Gap of the AKLT model on a decorated cubic lattice

Put a spin 3 on each vertex of degree 6 of the cubic lattice (the hubs), and 5 spins 1 along each edge. H sums, over neighbouring pairs, the projector on their highest total spin. Its unique ground state Ω has one spin-½ singlet on each bond. Bound the gap Δ on all large tori.

All bounds and ranges are rounded outwards (lower limits down, upper ones up). The percentage width comes from the printed bounds.

A star is a hub with ℓ sites on each leg. Its zero-energy states are labelled by a free spin ½ at the end of each leg. Their Gram matrix is the hub's symmetrizer, with each site multiplying its leg's σᶻ by −1/3 and σˣ, σʸ by −1/3. Normalized to mean 1, it has the eigenvalues
ℓ = 1: 512/729 (×5), 1792/2187 (×27), 3968/3645 (×25), 8128/5103 (×7)
ℓ = 2: 0.9634 (×5), 0.9795 (×27), 1.012 (×25), 1.062 (×7)

Neighbouring stars share 2ℓ − 5 sites. Let δ be the cosine of the least nonzero angle between their zero-energy spaces, which such Gram matrices determine. The projectors P on the stars' excited states obey {P,P′} ≥ −δ(P + P′), and other pairs commute. So ΣP has a gap of at least 1 − 6δ:
ℓ | shared sites b | (1/3)ᵇ, for comparison | δ ≤ | 1 − 6δ ≥ | seconds, including any work on the star's gap below
3 | 1 | 0.333 | 0.337 | −1.022 | 17
4 | 3 | 0.0370 | 0.0374 | 0.775 | 23
5 | 5 | 0.00412 | 0.00415 | 0.975 | 21

The star with ℓ = 1 can be diagonalized. Its lowest sectors:
Sᶻ | states | zero modes | next level ≥
0 | 673 | 20 | 0.0664
1 | 644 | 15 | 0.0664
2 | 560 | 6 | 0.0664
3 | 435 | 1 | 0.0664
4 | 294 | 0 | 0.0664
5 | 168 | 0 | 0.3641
Longer legs are glued on one at a time, each sharing one site with the star. Parts with gaps e and e′, whose zero-energy spaces meet at cosine d, have a joint gap of at least [e + e′ − √((e − e′)² + 4ee′d²)]/2. A star's terms add up to at least eP, and no bond lies in more than two stars, so H ≥ (e/2)ΣP.
For ℓ = 4, a leg has e′ ≥ 0.4489. The steps have d ≤ 0.493, 0.479, 0.462, 0.434, 0.388, 0.347 and leave e ≥ 0.0483, 0.0362, 0.0279, 0.0223, 0.0187, 0.0163. So Δ ≥ 0.0163 × 0.775/2 ≥ 0.00631.
For ℓ = 5, a leg has e′ ≥ 0.4132. The steps have d ≤ 0.484, 0.469, 0.452, 0.431, 0.385, 0.341 and leave e ≥ 0.0487, 0.0369, 0.0287, 0.023, 0.0194, 0.017. So Δ ≥ 0.017 × 0.975/2 ≥ 0.00828.

Upper bound. Act on Ω with Σ(−1)ⁱuᵢOᵢ over the spins 1 of one edge, which by symmetry gives a state orthogonal to it. On that edge and its two hubs, Ω is an unknown mixture within 36 zero-energy states, so the trial energy lies between the extreme eigenvalues of a problem of that size. Where O = Sᶻ and S⁺ share a u, only the better is listed:
O | u | trial energy
S⁺ | 1, 1, 1, 1, 1 | 0.368 to 0.445
S⁺ | 1, 0, 1, 0, 1 | 0.335 to 0.44

So the model is gapped, with 0.00828 ≤ Δ ≤ 0.44, a width of 98% of the upper bound.